Moment hierarchy for the spin-1 Heisenberg model on a 1/4-depleted body-centred cubic lattice, J = (1, 1, 1, 1)

Spins 1 sit on an infinite body-centred cubic lattice with 1/4 of its sites removed. Its 3D cell has six sites (A, B1, B2, C, D1, D2), and B2(1,0,0) is B2 shifted by (1,0,0) cells. Each cell's 16 bonds form four symmetry classes:
class 1, J₁ = 1: B1–B2, B1–B2(1,0,0), B1–B2(0,−1,0), B1–B2(1,−1,0) (making sheets)
class 2, J₂ = 1: A–C, A–C(−1,0,0), A–C(0,1,0), A–C(−1,1,0) (making sheets)
class 3, J₃ = 1: B1–D2, B1–D2(1,0,0), B2–D1, B2–D1(1,0,0) (making chains)
class 4, J₄ = 1: A–D1(0,0,1), A–D1(1,0,1), A–D2, A–D2(1,0,0) (making one-dimensional strands)
H = Σ J Sᵢ·Sⱼ counts each bond once, with ħ = 1. Bound the ground-state energy per site, e.

Bounds and proved ranges are rounded outwards (lower ends down, upper ends up). Gaps and percentages come from the printed numbers.

Let c₁, c₂, c₃, c₄ be the means of ⟨S·S⟩ over each class. Then e = (2/3)c₁ + (2/3)c₂ + (2/3)c₃ + (2/3)c₄. Squares give a first bound. Their four-spin terms cancel by S×S = iS, and an unbonded pair is given its extreme S·S.
Let S be A's spin, and L₂ the sum over C, C(−1,0,0), C(0,1,0), C(−1,1,0) and L₄ the sum over D1(0,0,1), D1(1,0,1), D2, D2(1,0,0). For U = −9S − L₂ − L₄ + iS×(L₂ + L₄) and V = 9 + S·(L₂ + L₄),
  0 ≤ U†·U + V² = 243 + 51S·L₂ + 51S·L₄ + 3L₂² + 6L₂·L₄ + 3L₄².
On average S·L₂ = 4c₂, S·L₄ = 4c₄, L₂² ≤ 20, L₂·L₄ ≤ 16 and L₄² ≤ 20, so 204c₂ + 204c₄ ≥ −459.
Let S be B1's spin, and L₁ the sum over B2, B2(1,0,0), B2(0,−1,0), B2(1,−1,0) and L₃ the sum over D2, D2(1,0,0). For U = −4.64 S − 0.47 L₁ − L₃ + iS×(0.47 L₁ + L₃) and V = 4.64 + S·(0.47 L₁ + L₃),
  0 ≤ U†·U + V² = 64.5888 + 12.4221 S·L₁ + 24.84 S·L₃ + 0.6627 L₁² + 2.82 L₁·L₃ + 3L₃².
On average S·L₁ = 4c₁, S·L₃ = 2c₃, L₁² ≤ 20, L₁·L₃ ≤ 8 and L₃² ≤ 6, so 49.6884 c₁ + 49.68 c₃ ≥ −118.4028.
Multiplying by 0.003268 and 0.01342 and adding gives e ≥ −3.08898 + R, with the remainder R = −0.00016 c₁ − 0.000006 c₂ − 0.00004 c₃ − 0.000006 c₄ (rounded away from zero). Since c₁ ≤ 1, c₂ ≤ 1, c₃ ≤ 1 and c₄ ≤ 1, R ≥ −0.00022. So e ≥ −3.0892.

Any state bounds e from above. These repeat a unit along the given cell vectors, perhaps with commuting or disjoint gates on top, so that interval arithmetic can evaluate them on the infinite lattice.
optimized unit | repeated by | e ≤
twelve unentangled spins | (1,0,0) (1,−1,−2) (0,1,0) | −2.6666
twelve spins with 32 commuting gates exp(−iθSᶻSᶻ), one a bond, in local axes | (1,0,0) (1,−1,−2) (0,1,0) | −2.9102
one 7-site and one 5-site cluster | (1,0,0) (1,−1,−2) (0,1,0) | −2.7477
one 7-site and one 5-site cluster joined by four 3-site gates | (1,0,0) (1,−1,−2) (0,1,0) | −2.8168

The matrix ⟨P†Q⟩ over any list of operators is positive semidefinite in every state. A ground state averaged over symmetries keeps its energy, so entries can be equated under translations and 8 point operations, and many vanish or coincide by spin symmetries and time reversal. Optimizing over the remaining entries, or moments, is a semidefinite program, whose dual certificate is verified in interval arithmetic. Lists are centred on A, B1, C and D1, with 1 included, and reach is the sum of an operator's sites' distances from the centre, in bonds. For example, with A, C, D2 as sites 0 to 2, the matrix's real part, summed over components, includes
P \ Q | S₀ | S₁ | S₂ | iS₀×S₁ | iS₀×S₂
S₀ | 2 | c₂ | c₄ | −c₂ | −c₄
S₁ | c₂ | 2 | ⟨S₁·S₂⟩ | c₂ | 0
S₂ | c₄ | ⟨S₁·S₂⟩ | 2 | 0 | c₄
iS₀×S₁ | −c₂ | c₂ | 0 | 4 − c₂ − ⟨(S₀·S₁)²⟩ | 2⟨S₁·S₂⟩ − Re⟨(S₀·S₁)(S₀·S₂)⟩
iS₀×S₂ | −c₄ | 0 | c₄ | 2⟨S₁·S₂⟩ − Re⟨(S₀·S₁)(S₀·S₂)⟩ | 4 − c₄ − ⟨(S₀·S₂)²⟩

rung | operators added (how many at each centre) | moments | e ≥ | relative gap to −2.9102 | uncertified c₁, c₂, c₃, c₄ | seconds
1 | Sᵢ to reach 1 (9+7+5+5) | 22 | −5.3334 | 83% | −2.00, −2.00, −2.00, −2.00 | <0.1
2 | Sᵢ to reach 2 (23+24+25+22) | 92 | −5.3334 | 83% | −2.00, −2.00, −2.00, −2.00 | <0.1
3 | Sᵢ·Sⱼ on bonds to reach 1 (8+6+4+4) | 117 | −5.3334 | 83% | −2.00, −2.00, −2.00, −2.00 | <0.1
4 | Sᵢ×Sⱼ on bonds to reach 1 (8+6+4+4) | 117 | −3.1658 | 8.8% | −1.16, −1.18, −1.23, −1.17 | <0.1
5 | rank-2 SᵢSⱼ on bonds to reach 1 (8+6+4+4) | 117 | −3.1658 | 8.8% | −1.16, −1.18, −1.23, −1.17 | <0.1
6 | products of spins two steps apart to reach 2 (126+96+78+69) | 908 | −3.0252 | 4.0% | −1.10, −1.12, −1.21, −1.11 | 0.5
7 | three-spin products to reach 2 (112+60+24+24) | 1178 | −3.0176 | 3.7% | −1.10, −1.12, −1.20, −1.10 | 1
8 | Sᵢ to reach 3 (71+66+53+54); Sᵢ·Sⱼ on bonds to reach 3 (32+32+32+28); Sᵢ×Sⱼ on bonds to reach 3 (32+32+32+28); rank-2 SᵢSⱼ on bonds to reach 3 (32+32+32+28) | 3330 | −2.9790 | 2.4% | −1.09, −1.11, −1.18, −1.09 | 15
Rank 2 is the symmetric traceless part of the tensor product, and pairs two steps apart get all three products. Three-spin products live on connected triples, as Sᵢ(Sⱼ·Sₖ) and Sᵢ·(Sⱼ×Sₖ). The levels of a six-arm star require 4c₁ + 2c₃ ≥ −7, but rungs 1, 2, 3, 4 and 5 have −12.00, −12.00, −12.00, −7.10 and −7.10. Rung 6 has −6.82.

Starting from rung 7's −3.0176, each group of operators is either dropped or extended by one shell, and the extensions' gains were used to choose rung 8:
operators | e ≥ if dropped | next reach (how many) | moments | e ≥ if extended
Sᵢ | −3.1069 | 3 (71+66+53+54) | 2619 | −2.9839
Sᵢ·Sⱼ on bonds | −3.0248 | 3 (32+32+32+28) | 1674 | −3.0171
Sᵢ×Sⱼ on bonds | −3.0912 | 3 (32+32+32+28) | 2131 | −2.9883
rank-2 SᵢSⱼ on bonds | −3.0176 | 3 (32+32+32+28) | 2570 | −3.0176
products of spins two steps apart | −3.0773 | not run | – | –
three-spin products | −3.0252 | not run | – | –
Dropping Sᵢ costs most, 0.0893 or 83% of that rung's gap. Of the extensions that were run, that of Sᵢ gains most, 0.0337 or 31% of that rung's gap.

Rung 8 raises the −3.0892 worked out above to −2.9790, with a separate certificate that isn't printed. So −2.9790 ≤ e ≤ −2.9102, which is 0.2436 to 0.3124 below the unentangled state's −2.6666. Quantum Monte Carlo on 1440 sites at temperature 1/20 gives an uncertified −2.9455 ± 0.0008, 49% of the way from the lower bound to the upper. Minimizing and maximizing a mean under rung 7 and e ≤ −2.9102 bounds it too.
symmetry-averaged mean | rung 8, uncertified | best trial state | proved range
c₁ | −1.090 | −1.072 | −1.193 to −0.858
c₂ | −1.108 | −1.087 | −1.202 to −0.877
c₃ | −1.178 | −1.128 | not run
c₄ | −1.092 | −1.079 | −1.223 to −0.848
S·S on A–A(1,0,0) (2 steps) | 0.936 | not run | ≥ 0.468
S·S on A–B1 (2 steps) | 0.919 | not run | ≥ 0.470
S·S on A–B2 (3 steps) | −0.901 | not run | −1.216 to −0.235
S·S on A–C(1,0,0) (3 steps) | −0.921 | not run | not run
S·S on A–B1(0,1,0) (4 steps) | 0.910 | not run | not run

At other values of J₄, rung 7 and a state with commuting gates, its repeating unit and angles chosen afresh for each row, give these bounds, beside the rung's uncertified means:
J₄ | e ≥ | e ≤ | relative gap | c₁ | c₂ | c₃ | c₄ | S·S on A–A(1,0,0)
0.25 | −2.4933 | −2.3922 | 4.2% | −1.07 | −1.19 | −1.24 | −0.96 | 0.95
0.5 | −2.6599 | −2.5589 | 3.9% | −1.08 | −1.16 | −1.23 | −1.03 | 0.95
0.75 | −2.8358 | −2.7322 | 3.8% | −1.09 | −1.14 | −1.22 | −1.08 | 0.95
1.25 | −3.2036 | −3.0915 | 3.6% | −1.10 | −1.10 | −1.19 | −1.13 | 0.96
1.5 | −3.3926 | −3.2753 | 3.6% | −1.11 | −1.08 | −1.18 | −1.14 | 0.96
2 | −3.7772 | −3.6482 | 3.5% | −1.12 | −1.05 | −1.17 | −1.16 | 0.96